Bounds on the magnetization of the Hubbard model on the square tube at n = 1

Spin-½ electrons move on an infinite one-dimensional lattice with sites A, B, C and D in each cell. Each cell's bonds, with the far end's cell offset in brackets, are of two types:
  α (legs): A–A(1), B–B(1), C–C(1), D–D(1), with t = 1
  β (rungs): A–B, A–D, B–C, C–D, with t = 1.5
Each site has four bonds.

  H = −Σ_bonds t T_ij + Σ_sites (U/2) q_i²,

with T_ij = Σ_σ (c†_iσ c_jσ + h.c.) and q_i = n_i − 1. Here U = 8. There is n = 1 electron per site. Let m be twice the total Sᶻ per site, and e(m) the lowest energy per site at that m. How large can m be in a ground state, with and without a field term −b m?

Bounds are rounded outwards (lower ones down, upper ones up), and the lines' intercepts down; a tiny safety margin can shift even round values. Percentages come from the printed numbers, and the percentage of saturation is rounded up.

Lower bounds come from Anderson's argument. In a symmetry-averaged state equivalent terms have equal means, so one cell of H − 2bSᶻ has the same mean as any cluster operator h with the same total coefficient for each type of term. That mean is at least the lowest level of h over all particle numbers. All sites are equivalent. The coefficients are optimized on the sites A0 B0 C0 B1, and then on A0 B0 A1 B1 C1 D1 A2 B2, there with T_ij and S_i·S_j allowed on further pairs (S_i the spin at i), in 9 s a point. Sites are named by position, so B1 is site B of cell 1. Upper bounds are from matrix-product states of bond dimension up to 56. The gap between the two is given relative to the energy 0.813 that the lowest trial state gains over uncorrelated sites, filled at random so as to minimize just the on-site terms. These have energy 0.

At m = 1/4, with sites numbered from 1 as listed, the coefficients on four sites, at b = 0.39, round to
  h = −4 T_24 − 6(T_12 + T_23)/2 + 0.07(q_1² + q_3²)/2 + 13.95 q_2² + 1.98 q_4² − 0.01(Sᶻ_1 + Sᶻ_3)/2 − 2.74 Sᶻ_2 − 0.37 Sᶻ_4.
With 0, 1, 2, … electrons the lowest levels are about 16.00, −1.41, −5.75, −6.263, −6.288, −6.263, −5.75, −1.41, 16.00. The proved minimum gives e ≥ [−6.2881 + 0.39]/4 ≥ −1.475.

At m = 5/6, the coefficients on four sites, at b = 2.58, round to
  h = −4 T_24 − 6(T_12 + T_23)/2 + 2.64(q_1² + q_3²)/2 + 11.14 q_2² + 2.22 q_4² − 6.05(Sᶻ_1 + Sᶻ_3)/2 − 10.31 Sᶻ_2 − 4.28 Sᶻ_4.
The levels are about 16.00, −2.57, −6.40, −9.23, −10.320, −9.23, −6.40, −2.57, 16.00. The proved minimum gives e ≥ [−10.3201 + 2.58 × 10/3]/4 ≥ −0.431. A separate certificate, not shown, has less rounded coefficients, and its own minimum over all particle numbers gives −0.430.

The table's other lower bounds, including all those on 8 sites, come from separate certificates that are not shown. Unless stated otherwise, what follows uses the better lower bound in each row. Full polarization is m = 1. Each certificate holds at every m, as a line of slope b below e(m).
m | lower bound, 4 sites | lower bound, 8 sites | upper bound | gap | the better bound's line
0 | −1.522 | −1.059 | −0.813 | 30% | −1.059
1/4 | −1.475 | −0.962 | −0.750 | 26% | −1.1 + 0.55m
1/2 | −1.288 | −0.790 | −0.625 | 20% | −1.213 + 0.845m
2/3 | −0.859 | −0.631 | −0.484 | 18% | −1.363 + 1.097m
3/4 | −0.644 | −0.528 | −0.395 | 16% | −2.07 + 2.055m
5/6 | −0.430 | −0.352 | −0.283 | 8.5% | −2.112 + 2.111m
The fully polarized state is a single product state, with e(1) = 0 exactly.

Without a field, no line may lie above a trial energy at the ground state's m. Here the state with m = 0 reaches −0.813, so m ≤ (−0.813 + 1.213)/0.845 ≤ 0.48. That is 48% of saturation at most. The lattice is bipartite with equal sublattices and half filled, so by Lieb's theorem finite periodic samples of even length have singlet ground states. By convexity and spin reversal e(0) is the minimum, so full polarization costs at least 0.000 + 0.813 = 0.813 and at most 0.000 + 1.059 = 1.059 per site. To beat the state with m = 5/6, saturation needs b ≥ (0.000 + 0.283)/(1/6) ≥ 1.698.

In a field, m minimizes e − bm. A line a + sm and a trial value Φ of e − bm then require a + (s − b)m ≤ Φ.
  At b = 0.4 the state with m = 1/4 reaches −0.850, so m ≤ (−0.850 + 1.363)/(1.097 − 0.4) ≤ 0.74.
  At b = 0.8 the state with m = 1/2 reaches −1.025, so m ≤ (−1.025 + 2.112)/(2.111 − 0.8) ≤ 0.83.
  At b = 1.3 the state with m = 3/4 reaches −1.370, so m ≥ (−1.370 + 1.100)/(0.55 − 1.3) ≥ 0.36 and m ≤ (−1.370 + 2.112)/(2.111 − 1.3) ≤ 0.92.
  At b = 1.7 the state with m = 1 reaches −1.700, so m ≥ (−1.700 + 1.213)/(0.845 − 1.7) ≥ 0.56.

Convexity also brackets the field that holds a given m between chords (lower limits under 0.01 are left out):
  m = 1/4: b ≤ (−0.395 + 0.962)/0.5 ≤ 1.14
  m = 1/2: b ≥ (−0.790 + 0.813)/0.5 ≥ 0.04 and b ≤ (−0.283 + 0.790)/(1/3) ≤ 1.53
  m = 2/3: b ≥ (−0.631 + 0.750)/(5/12) ≥ 0.28 and b ≤ (0.000 + 0.631)/(1/3) ≤ 1.90
  m = 3/4: b ≥ (−0.528 + 0.750)/0.5 ≥ 0.44 and b ≤ (0.000 + 0.528)/0.25 ≤ 2.12
  m = 5/6: b ≥ (−0.352 + 0.625)/(1/3) ≥ 0.81 and b ≤ (0.000 + 0.352)/(1/6) ≤ 2.12